Bounds on the spin states of a ligand-bridged ring of three spin-1/2 ions

The cluster has six orbitals and nine electrons, with model parameters in eV:
- ions A, B and C: orbital d₁ at ε = −1; U = 6
- ligands L, M and P: orbital p at ε = 0; no interaction
Each atom has Σ εᵢnᵢ + U Σ nᵢ↑nᵢ↓. The hopping −t Σσ (c†ᵢσ cⱼσ + h.c.) has t = 1.5 for A(d₁)–L(p), B(d₁)–L(p), B(d₁)–M(p), C(d₁)–M(p), C(d₁)–P(p) and A(d₁)–P(p); t = −0.5 for L(p)–M(p), M(p)–P(p) and P(p)–L(p).

E(S) is this finite model's lowest energy with total spin S, measured from −3 eV, the rounded minimum without hopping. Which spin is lowest, and how much of the Hilbert space does a proof need?

Bounds are rounded outwards (lower ones down, upper ones up, after a tiny safety margin that can shift even round values). Differences and percentages come from the printed numbers.

Write n(s) for an atom with n electrons and spin s. The atomic multiplets used below are
- A, B and C: 0(0) at 0; 1(1/2) at −1; 2(0) at 4
- L, M and P: 0 for any filling

Sort the states of spin S into classes by the multiplet on each atom, merging classes that differ by a symmetry of the bond pattern. If a state's parts have lengths xₖ, then ⟨H⟩ ≥ Σ fₖxₖ² − 2Σ τₖₗxₖxₗ, where fₖ is class k's atomic energy and τₖₗ, for l < k, is the norm of the hopping between two classes. So this comparison matrix's lowest eigenvalue bounds E(S) from below. The matrix has 12 classes for S = 1/2 and six classes for S = 3/2. Hopping within a class lowers f by the amount shown.

class | A L B M C P | f | τ to earlier rows, S = 1/2 | τ to earlier rows, S = 3/2 | x² at the bound, S = 1/2 | true weight
1 | 1(1/2) 2(0) 1(1/2) 2(0) 1(1/2) 2(0) | 0 | – | – | 0.428 | 0.560
2 | 2(0) 2(0) 1(1/2) 1(1/2) 1(1/2) 2(0) | 5 | – | – | 0.043 | 0.020
3 | 2(0) 2(0) 1(1/2) 2(0) 1(1/2) 1(1/2) | 5 | 3.67 to 1, 0.707 to 2, 0.500 within | 3.67 to 1, 0.707 to 2, 0.500 within | 0.343 | 0.324
4 | 2(0) 2(0) 1(1/2) 2(0) 0(0) 2(0) | 6 | 2.60 to 2, 2.12 to 3 | no such state | 0.049 | 0.026
5 | 2(0) 2(0) 1(1/2) 1(1/2) 2(0) 1(1/2) | 10 | 2.12 to 2, 3.00 to 3, 0.500 within | 2.12 to 2, 3.00 to 3, 0.500 within | 0.061 | 0.031
6 | 2(0) 2(0) 1(1/2) 2(0) 2(0) 0(0) | 10 | 3.00 to 3, 1.00 to 5 | no such state | 0.027 | 0.016
7 | 2(0) 2(0) 2(0) 1(1/2) 1(1/2) 1(1/2) | 10 | 2.12 to 3, 0.707 to 5 | 2.12 to 3, 0.707 to 5 | 0.020 | 0.014
8 | 2(0) 2(0) 2(0) 2(0) 1(1/2) 0(0) | 10 | 2.60 to 2, 0.707 to 5, 1.00 to 7 | no such state | 0.007 | 0.002
9 | 2(0) 2(0) 0(0) 2(0) 2(0) 1(1/2) | 11 | 2.12 to 4, 3.00 to 5 | no such state | 0.008 | 0.002
10 | 2(0) 2(0) 2(0) 2(0) 0(0) 1(1/2) | 11 | 1.50 to 4, 2.60 to 7, 1.50 to 8, 0.707 to 9, 0.500 within | no such state | 0.004 | 0.002
11 | 2(0) 1(1/2) 2(0) 1(1/2) 2(0) 1(1/2) | 15 | 3.67 to 5 | 3.67 to 5 | 0.003 | 0.0006
12 | 2(0) 2(0) 2(0) 1(1/2) 2(0) 0(0) | 15 | 2.12 to 5, 2.12 to 6, 2.60 to 7, 1.50 to 8, 1.22 to 11, 0.866 within | no such state | 0.007 | 0.002

With their entries unrounded, the matrices' lowest eigenvalues are at least −3.286 and −2.461. Next, keep all states below a cut in f. Alone they give an upper bound. Keeping their coupling to the rest, whose own block is replaced by floors from its comparison matrix, gives a lower bound. For S = 1/2 the cuts keep 2, 20 and 26 of 70 states. The last row is a verified diagonalization, and the others took 0.1 s in all.

method | E(1/2) | E(3/2)
classes by charge alone | ≥ −3.286 | ≥ −2.461
classes by multiplet | ≥ −3.286 | ≥ −2.461
cut at 1 eV | [−3.286, 0.001] | [−2.461, 0.001]
cut at 6 eV | [−3.237, −2.075] | [−2.426, −2.075]
cut at 10 eV | [−3.084, −2.179] | [−2.426, −2.075]
all states | [−2.7671, −2.7670] | [−2.3706, −2.3705]

For S = 1/2 the multiplet bound misses the last row's upper end by 0.519 eV, or 19% of |E(1/2)|, which measures the gain from hopping. Making the true state's couplings between classes all negative changes nothing, so the slack comes from its parts not attaining the norms and floors. The ground state is a doublet, and the quartet is 396.4 to 396.6 meV higher. Given its upper bound, the rows down to classes by charge alone already exclude the other spin shown.

With every hopping scaled, the bound by multiplet and a numerical eigenvector give these brackets.

factor | E(1/2) | E(3/2) | width/|E(1/2)|
0.25 | [−0.1743, −0.1721] | [−0.17043, −0.17019] | 1.3%
0.5 | [−0.734, −0.696] | [−0.6702, −0.6642] | 5.5%
1.5 | [−7.265, −5.874] | [−4.928, −4.629] | 24%
2 | [−11.754, −9.502] | [−7.749, −7.169] | 24%